Glauber dynamics of the Ising ferromagnet in a field on the anisotropic triangular lattice

Every site of the anisotropic triangular lattice (each site has 4 slanted bonds and 2 horizontal bonds) has a spin + or −. A configuration's weight has a factor 4/3 per slanted bond with equal spins, 2 per horizontal bond with equal spins and 2 per +. At rate 1 each site is redrawn given the rest. Bound the generator's least nonzero decay rate Δ, for all large periodic systems whose sides are multiples of 6 cells.

All bounds and ranges are rounded outwards (lower limits down, upper ones up). The percentage width comes from the printed bounds.

Dobrushin's bound. A one-site difference between two coupled copies heals at rate 1. It spreads to a neighbour no faster than its influence, the total variation by which it changes that neighbour's law. So Δ ≥ 1 − Σ influence. Throughout, outside neighbours are treated as independent, even if shared or adjacent, which only adds cases. A site's law, as one neighbour (the partner) changes, with one row for each value of its odds:
other neighbours | odds +:− without the partner | P(+) if the partner is +, − | influence (decimals rounded up)
slanted bond (largest only):
slanted +++, horizontal +− | 128:27 | 512/593, 32/41 | 0.0830
slanted +++, horizontal −− | 32:27 | 128/209, 8/17 | 504/3553
slanted ++−, horizontal +− | 8:3 | 32/41, 2/3 | 14/123
slanted ++−, horizontal −− | 2:3 | 8/17, 1/3 | 7/51
slanted +−−, horizontal +− | 3:2 | 2/3, 9/17 | 7/51
slanted +−−, horizontal −− | 3:8 | 1/3, 9/41 | 14/123
slanted −−−, horizontal ++ | 27:8 | 9/11, 81/113 | 126/1243
slanted −−−, horizontal +− | 27:32 | 9/17, 81/209 | 504/3553
horizontal bond (largest only):
slanted ++++, horizontal − | 256:81 | 512/593, 128/209 | 0.2510
slanted +++−, horizontal − | 16:9 | 32/41, 8/17 | 216/697
slanted ++−−, horizontal + | 4:1 | 8/9, 2/3 | 2/9
slanted ++−−, horizontal − | 1:1 | 2/3, 1/3 | 1/3
slanted +−−−, horizontal + | 9:4 | 9/11, 9/17 | 54/187
slanted +−−−, horizontal − | 9:16 | 9/17, 9/41 | 216/697
slanted −−−−, horizontal + | 81:64 | 81/113, 81/209 | 0.3293
slanted −−−−, horizontal − | 81:256 | 81/209, 81/593 | 0.2510
With the largest influences rounded up, 1 − (4·0.1419 + 2·1/3) is about −0.23, so it fails.

Pairs. Minus the generator is a sum H of projectors hₓ = 1 − (conditional average over site x), which commute unless adjacent, so H² ≥ H + Σ{h,h′} over bonds. Also {h,h′} ≥ −c(h + h′), with c the two sites' maximal correlation given the rest. The largest distinct values:
bond | their odds without each other | joint weights | c²
slanted | 32:27, 32:27 | [[1024,648], [648,729]] | 326592²/(1672·1377·1672·1377) = 0.02012
horizontal | 1:1, 1:1 | [[2,1], [1,2]] | 3²/(3·3·3·3) = 1/9
So the largest c on each bond equals the largest influence, and this gains nothing on Dobrushin.

Clusters. A semidefinite program shares the products in H² among the bonds and the connected sets of k sites, so that each set's Σb{h,h′} + Σah is ≥ 0 for every boundary. Then Δ ≥ 1 − Σa, summed over the sets that contain a site.
k | shapes | boundary cases | Δ ≥ (each a constant) | Δ ≥ (each a depends on the neighbours) | unknowns in the latter | seconds
2 | 2 | 133 | fails (≈ −0.23) | fails (≈ −0.027) | 44 | 0.06
3 | 4 | 2394 | fails (≈ −0.16) | 0.0413 | 274 | 6
Without the positive products of non-neighbours, k = 3 gives 0.0144.

Upper bound. Δ ≤ ⟨H²⟩/⟨H⟩ for any test function. Take Σεₓuₓ, with u = 1, −1 on +, − and ε of one sign. With dₓ = hₓuₓ, the ratio is 1 + 2Σ_bonds Re(ε*ε′)⟨dd′⟩/Σ_sites |ε|²⟨d²⟩. Each average lies between its extremes over all boundary conditions of a surrounding patch:
patch | ⟨d²⟩ | ⟨dd′⟩ slanted | ⟨dd′⟩ horizontal | Δ ≤
10 sites (0.03 s) | 0.202 to 0.696 | −0.0759 to −0.008 | −0.188 to −0.025 | 0.883
14 sites (0.05 s) | 0.206 to 0.626 | −0.0658 to −0.0084 | −0.169 to −0.025 | 0.867
20 sites (1 s) | 0.212 to 0.439 | −0.0451 to −0.0088 | −0.11 to −0.026 | 0.802
Per cell, the last is 1 + (−4·0.0088 − 2·0.026)/(0.439). So 0.0413 ≤ Δ ≤ 0.802, a width of 95% of the upper bound.